Rydberg blockade on a king's graph with vacancies (42 atoms), at detuning Δ = 4

42 atoms sit on a square grid of spacing 1 (dots are empty):
  1  2  3  4  .  5  .
  6  7  8  .  9 10 11
 12 13 14 15 16 17 18
 19 20 21 22 23  . 24
 25 26 27  . 28 29 30
 31 32  . 33 34  . 35
 36 37 38 39 40 41 42
A radius of 1.6 blockades 110 pairs. No such pair may be doubly excited. In units of half the Rabi frequency, H = −Σ σˣᵢ − Δk on the allowed configurations, where k counts excited atoms and Δ = 4. Bound the lowest energy E₀.

Bounds, including those on Hψ/ψ, ⟨k⟩ and the cliques' levels, are rounded outwards (lower ones down, upper ones up). Widths come from the printed bounds.

Keeping the blockade only inside the cliques {1,2,6,7}, {3,4,8}, {5,9}, {10,11,17,18}, {12}, {13,14,20,21}, {15,16,22,23}, {19,25,26}, {24,29,30}, {27}, {28}, {31,32,36,37}, {33,34,39,40}, {35,41,42}, {38} enlarges the space, which can only lower the energy. Each clique is then a superatom whose drive grows as √size, with lowest level −(4 + √(16 + 4×4))/2 > −4.829, −(4 + √(16 + 4×3))/2 > −4.646, −(4 + √(16 + 4×2))/2 > −4.45 and −(4 + √(16 + 4×1))/2 > −4.237, so E₀ ≥ −6×4.829 − 4×4.646 − 4.45 − 4×4.237 = −68.956. Keeping it inside the larger parts {1…21} and {22…42}, with 2513 and 4147 states, certified diagonalization gives E₀ ≥ −30.603 − 34.509 = −65.112.

Off-diagonal elements are ≤ 0, so E₀ ≥ min Hψ/ψ for any ψ > 0 (Barta). The N(k) configurations with k excitations leave at most F(k) atoms free to be excited. Take ψ = 1.64ᵏ. Then Hψ/ψ (last column) is lowest for an excited set that leaves the most free:
k | N | F | −k/1.64 − 4k − 1.64F ≥
0 | 1 | 42 | −68.88
1 | 42 | 39 | −68.57
2 | 751 | 36 | −68.26
3 | 7519 | 32 | −66.31
4 | 46,671 | 30 | −67.64
5 | 188,088 | 27 | −67.33
6 | 501,960 | 24 | −67.02
7 | 890,586 | 21 | −66.71
8 | 1,043,408 | 18 | −66.4
9 | 796,540 | 16 | −67.73
10 | 390,440 | 13 | −67.42
11 | 121,403 | 10 | −67.11
12 | 23,327 | 7 | −66.8
13 | 2584 | 4 | −66.49
14 | 144 | 2 | −67.82
15 | 3 | 0 | −69.15
So this ψ gives E₀ ≥ −69.15. From above, ψ = 11.6ᵏ weights the rows by N×134.56ᵏ, mostly k = 13 (3.4%), k = 14 (25.3%) and k = 15 (71.0%). The unrounded weights give ⟨k⟩ ≥ 14.671, so E₀ ≤ −(4 + 2/11.6)⟨k⟩ ≤ −61.21.

Now let ψ be any function of k. Barta gives E₀ ≥ −67.32 if every ratio r(k) = ψ(k+1)/ψ(k) has F(k)r(k) ≤ 67.32 − 4k − k/r(k−1). Rounding each down:
  r(0) = 67.32/42 → 1.602
  r(1) = (67.32 − 4 − 1/1.602)/39 → 1.607
  r(2) = (67.32 − 8 − 2/1.607)/36 → 1.613
  r(3) = (67.32 − 12 − 3/1.613)/32 → 1.67
  then 1.63, 1.638, 1.652, 1.67, 1.696, 1.625, 1.628, 1.656, 1.724, 1.944, 2.059
and finally 67.32 − 60 − 15/2.059 ≈ 0.035 ≥ 0. This is a tridiagonal eigenproblem with squared off-diagonals (k+1)F(k) = 42, 78, 108, 128, 150, 162, 168, 168, 162, 160, 143, 120, 91, 56, 30. Rayleigh's upper bound replaces F(k) by its mean (k+1)N(k+1)/N(k), giving 42, 71.5, 90.1, 99.3, 101, 96.1, 86.9, 75.0, 61.8, 49.0, 37.6, 27.7, 18.7, 10.9, 4.69.

Barta's and Rayleigh's bounds, each optimized separately, with parameters counted after symmetry and widths relative to the 1.23 that driving provably gains below −60:
  ψ(k), from the two tridiagonal eigenvalues (15 parameters): [−67.32, −61.23], 495%
The larger parts do better from below, and narrow that to [−65.112, −61.23], 316%.

Elsewhere ψ(k) gives [−9.01, −8.14] at Δ = −4, [−24.38, −18.33] at Δ = 0, [−42.97, −33.06] at Δ = 2 and [−301.50, −300.23] at Δ = 20. For large Δ the ends approach −15Δ − 30/Δ and −15Δ − 4.69/Δ.